Which solvable potential comes closest to the Haken exciton potential?

In the continuum in three dimensions, H = −½∇² + V(r) in atomic units, with V(r) = −(1 + 0.25(e^(−0.5r) + e^(−r)))/r. With n radial nodes, bound the levels (n = 0, ℓ = 1), (n = 1, ℓ = 0), (n = 0, ℓ = 2) and (n = 1, ℓ = 1) by pointwise comparison with solvable potentials. Errors, in brackets, are relative to the binding energy.

Bounds are rounded outwards (lower ones down, upper ones up). Errors and the gap come from the printed numbers.

Let U be V plus the centrifugal term. If U − W ≥ c everywhere, min–max puts each level above c plus W's level, and U − W ≤ c puts it below. Each c is proved in interval arithmetic, for rounded parameters. Only some of the forms tried are listed. On each side the last is the best, leaving aside any that barely improves on a simpler one. Errors are measured from the middle of the node count's interval.

For n = 0, ℓ = 1, U = −(1 + 0.25(e^(−0.5r) + e^(−r)))/r + 1/r², and a validated node count gives −0.14559 < E < −0.14558.
- The Kratzer form, W = ½[s(s − 1)/r² − b/r], has the level ½[−b²/(2n + 2s)²]. With s = 1.75 and b = 1.9: W = 0.65625/r² − 0.95/r and U − W ≥ −0.00213, tightest at r ≈ 2.2 and 13. Adding ½[−(1.9/3.5)²] ≈ −0.14735 gives E ≥ −0.1495 (2.7%).
- The Eckart form, W = ½[s(s − 1)α²/sinh²(αr) − bα coth(αr)], has the level ½[−b²/(2n + 2s)² − α²(n + s)²] if b > 2α(n + s)². With α = 0.11, s = 1.87 and b = 2.22: W = 0.009842745/sinh²(0.11r) − 0.1221 coth(0.11r) and U − W ≥ 0.05005, tightest at r ≈ 4.9. Adding ½[−(2.22/3.74)² − 0.2057²] ≈ −0.19733 gives E ≥ −0.1473 (1.2%).
- The oscillator form, W = ½[s(s − 1)/r² + b²r²], has the level ½[b(4n + 2s + 1)]. With s = 2 and b = 0.0705: W = 1/r² + 0.002485125r² and U − W ≤ −0.2582, tightest at r ≈ 6.0. Adding ½[0.0705·5] ≈ 0.1763 gives E ≤ −0.081 (44%).
- Coulomb, with s = 2 and b = 2.31: W = 1/r² − 1.155/r and U − W ≤ 0.02972, tightest at r ≈ 3.5. Adding ½[−(2.31/4)²] ≈ −0.16675 gives E ≤ −0.1370 (5.9%).
- From above, the search found no gain from moving s away from 2 in the Coulomb and oscillator forms.
The gap is 7.1%. This is how far the two best curves lie from U:
r | 1.2 | 2.3 | 3.9 | 6.3 | 9.2
probability inside r | 2% | 15% | 49% | 85% | 98%
Eckart, below | 0.0027 | 0.0012 | 0.0004 | 0.0007 | 0.0052
Coulomb, above | 0.0776 | 0.0076 | 0.0004 | 0.0069 | 0.0131

For n = 1, ℓ = 0, U = −(1 + 0.25(e^(−0.5r) + e^(−r)))/r, and a validated node count gives −0.16034 < E < −0.16033.
- Kratzer, with s = 0.85 and b = 2.44: W = −0.06375/r² − 1.22/r and U − W ≥ 0, tightest at r ≈ 0.51 and ∞. Adding ½[−(2.44/3.7)²] ≈ −0.2174 gives E ≥ −0.218 (36%).
- Eckart, with α = 0.19, s = 0.98 and b = 2.83: W = −0.00035378/sinh²(0.19r) − 0.26885 coth(0.19r) and U − W ≥ 0.15915, tightest at r ≈ 0.25 and 4.7. Adding ½[−(2.83/3.96)² − 0.3762²] ≈ −0.32612 gives E ≥ −0.1670 (4.2%).
- Coulomb, with s = 1 and b = 2.31: W = −1.155/r and U − W ≤ 0.0298, tightest at r ≈ 3.5. Adding ½[−(2.31/4)²] ≈ −0.16675 gives E ≤ −0.136 (15%).

For n = 0, ℓ = 2, U = −(1 + 0.25(e^(−0.5r) + e^(−r)))/r + 3/r², and a validated node count gives −0.056740 < E < −0.056739.
- Kratzer, with s = 2.84 and b = 1.86: W = 2.6128/r² − 0.93/r and U − W ≥ −0.00331, tightest at r ≈ 9.2. Adding ½[−(1.86/5.68)²] ≈ −0.053617 gives E ≥ −0.05693 (0.34%).
- Oscillator, with s = 3 and b = 0.023: W = 3/r² + 0.0002645r² and U − W ≤ −0.12135, tightest at r ≈ 12. Adding ½[0.023·7] ≈ 0.08050 gives E ≤ −0.0408 (28%).
- Coulomb, with s = 3 and b = 2.03: W = 3/r² − 1.015/r and U − W ≤ 0.001355, tightest at r ≈ 9.1. Adding ½[−(2.03/6)²] ≈ −0.0572347 gives E ≤ −0.05587 (1.5%).

For n = 1, ℓ = 1, U = −(1 + 0.25(e^(−0.5r) + e^(−r)))/r + 1/r², and a validated node count gives −0.060535 < E < −0.060534.
- Kratzer, with s = 1.76 and b = 1.92: W = 0.6688/r² − 0.96/r and U − W ≥ −0.00122, tightest at r ≈ 16. Adding ½[−(1.92/5.52)²] ≈ −0.06049 gives E ≥ −0.0618 (2.1%).
- Eckart, with α = 0.024, s = 1.79 and b = 1.97: W = 0.0004072608/sinh²(0.024r) − 0.02364 coth(0.024r) and U − W ≥ 0.003119, tightest at r ≈ 1.8 and 12. Adding ½[−(1.97/5.58)² − 0.06696²] ≈ −0.064563 gives E ≥ −0.06145 (1.5%).
- Oscillator, with s = 2 and b = 0.0111: W = 1/r² + 0.000061605r² and U − W ≤ −0.07464, tightest at r ≈ 20. Adding ½[0.0111·9] ≈ 0.04995 gives E ≤ −0.0246 (59%).
- Coulomb, with s = 2 and b = 2.03: W = 1/r² − 1.015/r and U − W ≤ 0.00136, tightest at r ≈ 9.1. Adding ½[−(2.03/6)²] ≈ −0.05723 gives E ≤ −0.0558 (7.8%).

By these comparisons, the step from (n = 1, ℓ = 0) up to (n = 0, ℓ = 1) is between −0.012 and 0.030, which leaves their order open.